The order of the low levels of F₂¹⁶⁺ at R = 0.6 bohr

Two electrons move in the continuum around fixed nuclei: F(1) and F(2) are a distance R apart, where R = 0.6. In atomic units Ĥ = h₁ + h₂ + 1/r₁₂, with h = −∇²/2 − 9/r_F(1) − 9/r_F(2). Energies omit the nuclear repulsion, 81/0.6 = 135. The point group is D∞h, of whose rotations about the z axis only multiples of 45° are used to sort the states. Levels are numbered 1¹Σg⁺, 2¹Σg⁺, … in each sector. How much of their order can be proved?

Bounds are rounded outwards (lower ones down, upper ones up). Gaps come from the printed numbers.

The states of h below −12.1 are counted by the eigenvalues above 1 of its Birman–Schwinger kernel. Expanding that in 1300 Sturmians, with a bound on the rest, shows that eigenvalue number 15 is at most 0.977, so there are only 14: 4×σg + 2×σu + 2×πu + πg + δg. Gaussian orbitals |i⟩ approximate those, and 2×σg + 2×σu + πg + πu more allow for correlation. Bounds on their residuals prove h ≥ Σ eᵢ|i⟩⟨i| − 12.1(1 − P), where P projects on all 22. These are the main ones used below, with their radius about the centre of charge and their e:

orbital | √⟨r²⟩ | e
1σg | 0.334 | −57.003
1σu | 0.353 | −54.212
1πu | 0.500 | −25.206
2σg | 0.426 | −25.127
3σg | 0.71 | −20.884
2σu | 0.77 | −18.837
1πg | 0.63 | −18.580

Without repulsion a configuration has its bare energy, the sum of its e. A state with an electron outside P is only known to lie above −57.003 − 12.1 = −69.103, a ceiling on every bound from these orbitals. Bazley's projection restores part of the repulsion: by Cauchy–Schwarz, 1/r₁₂ is at least the operator that is (Q r₁₂ Q)⁻¹ on a set Q of configurations and 0 elsewhere, so that replacement lowers every level. Here Q holds all 484 products, and the true Ĥ in the same space gives upper bounds (12 s). Each gap is relative to the level's distance below the one-electron ion at −56.999.

level | leading configuration (uncertified) | its bare energy | lower | upper | gap
1¹Σg⁺ | (1σg)² 91% | −57.003 − 57.003 = −114.006 | −111.124 | −110.985 | 0.26%
1³Σu⁺ | 1σg 1σu over 99% | −57.003 − 54.212 = −111.215 | −109.484 | −109.463 | 0.040%
1¹Σu⁺ | 1σg 1σu over 99% | −57.003 − 54.212 = −111.215 | −106.341 | −105.720 | 1.3%
2¹Σg⁺ | (1σu)² 91% | −54.212 − 54.212 = −108.424 | −104.659 | −104.154 | 1.1%
1³Πu | 1σg 1πu over 99% | −57.003 − 25.206 = −82.209 | −80.274 | −80.209 | 0.28%
1¹Πu | 1σg 1πu 99% | −57.003 − 25.206 = −82.209 | −80.066 | −79.928 | 0.60%
1³Σg⁺ | 1σg 2σg over 99% | −57.003 − 25.127 = −82.130 | −79.912 | −79.832 | 0.35%
3¹Σg⁺ | 1σg 2σg 99% | −57.003 − 25.127 = −82.130 | −79.489 | −79.199 | 1.3%
1³Πg | 1σu 1πu 98% | −54.212 − 25.206 = −79.418 | −77.481 | −77.417 | 0.31%
1¹Πg | 1σu 1πu 97% | −54.212 − 25.206 = −79.418 | −77.418 | −77.321 | 0.48%
2³Σu⁺ | 1σu 2σg over 99% | −54.212 − 25.127 = −79.339 | −77.177 | −77.092 | 0.42%
2¹Σu⁺ | 1σu 2σg 99% | −54.212 − 25.127 = −79.339 | −76.739 | −76.470 | 1.4%
2³Σg⁺ | 1σg 3σg 99% | −57.003 − 20.884 = −77.887 | −76.344 | −76.303 | 0.21%
4¹Σg⁺ | 1σg 3σg 98% | −57.003 − 20.884 = −77.887 | −76.197 | −76.100 | 0.51%
3³Σu⁺ | 1σg 2σu 86% | −57.003 − 18.837 = −75.840 | −74.478 | −74.443 | 0.20%
3¹Σu⁺ | 1σg 2σu 76% | −57.003 − 18.837 = −75.840 | −74.469 | −74.427 | 0.24%
2³Πg | 1σg 1πg 98% | −57.003 − 18.580 = −75.583 | −73.845 | −73.700 | 0.87%
2¹Πg | 1σg 1πg 96% | −57.003 − 18.580 = −75.583 | −73.707 | −73.461 | 1.5%
4³Σu⁺ | 1σu 3σg 86% | −54.212 − 20.884 = −75.096 | −73.346 | −73.275 | 0.44%
4¹Σu⁺ | 1σu 3σg 76% | −54.212 − 20.884 = −75.096 | −73.135 | −72.937 | 1.2%
3³Σg⁺ | 1σu 2σu 98% | −54.212 − 18.837 = −73.049 | −71.517 | −71.457 | 0.41%
5¹Σg⁺ | 1σu 2σu 97% | −54.212 − 18.837 = −73.049 | −71.346 | −71.187 | 1.1%

The same calculation puts every other level at −71.101 or above, so exactly 9·1 + 3·2 + 7·3 + 3·6 = 54 states lie lower, counting each level's spin and spatial degeneracy. The proved order is 1¹Σg⁺ < 1³Σu⁺ < 1¹Σu⁺ < 2¹Σg⁺ < 1³Πu < 1¹Πu < 1³Σg⁺ < 3¹Σg⁺ < {1³Πg, 1¹Πg} < 2³Σu⁺ < 2¹Σu⁺ < 2³Σg⁺ < 4¹Σg⁺ < {3³Σu⁺, 3¹Σu⁺} < {2³Πg, 2¹Πg} < 4³Σu⁺ < 4¹Σu⁺ < 3³Σg⁺ < 5¹Σg⁺, with overlapping enclosures in braces.

Separate Temple–Lehmann bounds with correlated Gaussians narrow 1¹Σg⁺ to [−110.989375, −110.988899], 1³Σu⁺ to [−109.4647991, −109.4647700] and 1¹Σu⁺ to [−105.7387130, −105.7386475].

Where one configuration makes up at least half of both a triplet and a singlet of the same symmetry, the best of these enclosures test Hund's rule. The means are those of the pure configuration in each spin:

configuration | levels | ⟨r₁₂⟩ | ⟨1/r₁₂⟩ | singlet − triplet | lower level
1σg 1σu | 1³Σu⁺, 1¹Σu⁺ | 0.614, 0.243 | 1.75, 5.62 | [3.7260570, 3.7261516] | triplet
1σg 1πu | 1³Πu, 1¹Πu | 0.579, 0.539 | 2.03, 2.36 | [0.143, 0.346] | triplet
1σg 2σg | 1³Σg⁺, 3¹Σg⁺ | 0.506, 0.482 | 2.32, 2.99 | [0.343, 0.713] | triplet
1σu 1πu | 1³Πg, 1¹Πg | 0.574, 0.567 | 2.05, 2.24 | [−0.001, 0.160] | undecided
1σu 2σg | 2³Σu⁺, 2¹Σu⁺ | 0.536, 0.475 | 2.27, 2.94 | [0.353, 0.707] | triplet
1σg 3σg | 2³Σg⁺, 4¹Σg⁺ | 0.733, 0.721 | 1.63, 1.88 | [0.106, 0.244] | triplet
1σg 2σu | 3³Σu⁺, 3¹Σu⁺ | 0.784, 0.777 | 1.56, 1.78 | [−0.026, 0.051] | undecided
1σg 1πg | 2³Πg, 2¹Πg | 0.663, 0.654 | 1.84, 2.05 | [−0.007, 0.384] | undecided
1σu 3σg | 4³Σu⁺, 4¹Σu⁺ | 0.738, 0.729 | 1.66, 1.84 | [0.140, 0.409] | triplet
1σu 2σu | 3³Σg⁺, 5¹Σg⁺ | 0.790, 0.779 | 1.56, 1.83 | [0.111, 0.330] | triplet